Ground-state bootstrap of four capacitively coupled Josephson junctions

Superconducting islands 1, 2, 3 and 4 and the ground, 0, are joined by the junctions 1–0, 2–3, 2–4 and 3–0 (area 0.75). A junction of the default area, 1, has capacitance C and Josephson energy 15, in units of e²/2C. A further capacitance C joins 1–4. H = 4nᵀc⁻¹n + V, where c is the capacitance matrix in units of C, nⱼ = −i ∂/∂φⱼ counts Cooper pairs, with no cut-off, and
  V = −15 cos φ₁ − 11.25 cos φ₃ − 15 cos(φ₂ − φ₄) − 15 cos(φ₂ − φ₃).
Bound the ground energy E₀ on both sides.

Bounds, including derived ones, are rounded outwards (lower ones down, upper ones up). Gaps and growth factors come from the printed numbers.

Here c = [2, 0, 0, −1; 0, 2, −1, −1; 0, −1, 1.75, 0; −1, −1, 0, 2], so the charging energy is 3.25n₁² + 3.5n₁n₂ + 2n₁n₃ + 5n₁n₄ + 5.25n₂² + 6n₂n₃ + 7n₂n₄ + 4n₃² + 4n₃n₄ + 5n₄². The ground state is invariant under (φ₁, φ₂, φ₃, φ₄) → (−φ₁, −φ₂, −φ₃, −φ₄). For an angle θ, write i[H, θ] = 2κm with [θ, m] = i, and V′ = i[m, V]. The stationarity of m sin tθ is the recursion 2κt⟨m cos tθ m⟩ = ⟨V′ sin tθ⟩ − ½κt³⟨cos tθ⟩. For instance, at t = 1:
  θ = φ₁: κ = 3.25, m = (13n₁ + 7n₂ + 4n₃ + 10n₄)/13, V′ = (195 sin φ₁ + 45 sin φ₃ − 45 sin(φ₂ − φ₄) + 45 sin(φ₂ − φ₃))/13
    ⟨m cos θ m⟩ = (780 − 169⟨cos φ₁⟩ − 780⟨cos 2φ₁⟩ − 180⟨cos(φ₁ + φ₃)⟩ + 180⟨cos(φ₁ − φ₃)⟩ + 180⟨cos(φ₁ + φ₂ − φ₄)⟩ − 180⟨cos(φ₁ + φ₂ − φ₃)⟩ + 180⟨cos(φ₁ − φ₂ + φ₃)⟩ − 180⟨cos(φ₁ − φ₂ + φ₄)⟩)/676
  θ = φ₂ − φ₄: κ = 3.25, m = (−3n₁ + 7n₂ + 4n₃ − 6n₄)/13, V′ = (−45 sin φ₁ + 45 sin φ₃ + 195 sin(φ₂ − φ₄) + 45 sin(φ₂ − φ₃))/13
    ⟨m cos θ m⟩ = (780 − 169⟨cos(φ₂ − φ₄)⟩ + 180⟨cos(φ₃ − φ₄)⟩ + 180⟨cos(φ₁ + φ₂ − φ₄)⟩ − 180⟨cos(φ₁ − φ₂ + φ₄)⟩ − 180⟨cos(φ₂ + φ₃ − φ₄)⟩ + 180⟨cos(φ₂ − φ₃ − φ₄)⟩ − 780⟨cos(2φ₂ − 2φ₄)⟩ − 180⟨cos(2φ₂ − φ₃ − φ₄)⟩)/676

For a real periodic F, H is the local energy ε = (H exp F)/exp F plus a positive form in the operators ∂ⱼ − ∂ⱼF. Take
  F = 1.4 cos φ₁ + cos φ₃ + 1.4 cos(φ₂ − φ₄) + 1.4 cos(φ₂ − φ₃)
  ∂₁F = −1.4 sin φ₁
  ∂₂F = −1.4 sin(φ₂ − φ₄) − 1.4 sin(φ₂ − φ₃)
  ∂₃F = −sin φ₃ + 1.4 sin(φ₂ − φ₃)
  ∂₄F = 1.4 sin(φ₂ − φ₄)
  ε = −11.555 − 10.45 cos φ₁ − 1.4 cos φ₂ − 7.25 cos φ₃ + 3.185 cos 2φ₁ + 1.4 cos(φ₁ + φ₃) − 1.4 cos(φ₁ − φ₃) − 10.45 cos(φ₂ − φ₄) − 10.45 cos(φ₂ − φ₃) + 2 cos 2φ₃ − 1.47 cos(φ₃ − φ₄) − 1.47 cos(φ₁ + φ₂ − φ₄) + 1.47 cos(φ₁ + φ₂ − φ₃) − 1.47 cos(φ₁ − φ₂ + φ₃) + 1.47 cos(φ₁ − φ₂ + φ₄) + 1.4 cos(φ₂ + φ₃ − φ₄) − 1.4 cos(φ₂ − φ₃ − φ₄) + 1.4 cos(φ₂ − 2φ₃) + 3.185 cos(2φ₂ − 2φ₄) + 1.47 cos(2φ₂ − φ₃ − φ₄) + 3.185 cos(2φ₂ − 2φ₃)
A sum of squares proves ε ≥ −41.8, so E₀ ≥ −41.8.

At level L, an operator O combines products of up to L of V's exponentials, and of up to L − 1 with one nⱼ. Every state has ⟨O†O⟩ ≥ 0, and the ground state is stationary and has ⟨O†[H, O]⟩ ≥ 0 too. The least and greatest ⟨H⟩ that they allow bound E₀, by exactly checked semidefinite duals. The gap is from the lower bound to the best trial energy, relative to the zero-point energy, E₀ − min V ≈ 18.0.

L | operators | lower, from ⟨O†O⟩ alone | lower | upper | gap | seconds
1 | 13 | −39.8 | −39.6 | none | 0.073 | 0.1
2 | 77 | −38.352 | −38.301 | −33.7 | 0.0012 | 35

Trial states give E₀ ≤ −31.0 (a product state) and E₀ ≤ −38.279 (all |nⱼ| ≤ 6). With constraints left out at level 2:

restriction | lower | distance from the best trial energy grows by
no exponential multiplies an nⱼ | −38.53 | ×11
only multiples of one term's angle | −38.304 | ×1.1
no product of two exponentials | −38.40 | ×5.5

The constraints bound other means too. The last two columns are uncertified.

mean of | certified at level 2, with ⟨H⟩ ≤ the trial energy | an optimum of ⟨O†O⟩ ≥ 0 at level 1 | product state
cos φ₁ | [0.8382, 0.8417] | 0.84 | 0.83
cos(φ₂ − φ₃) | [0.8382, 0.8417] | 0.84 | 0.71
cos(φ₂ − φ₄) | [0.8382, 0.8417] | 0.84 | 0.65
cos φ₃ | [0.7938, 0.8008] | 0.80 | 0.85

O = sin φ₁ − sin φ₃ + sin(φ₂ − φ₄) − sin(φ₂ − φ₃) has zero mean, ⟨O[H, O]⟩ ≤ 2.943 and ⟨O²⟩ ≥ 0.531, so E₁ − E₀ ≤ 5.543 (diagonalization gives 4.299). The harmonic approximation min V + ½Σω, with min V ≈ −56.25 and ω ≈ 4.74, 10.95, 10.95, 10.95, gives −37.455, which is provably too high.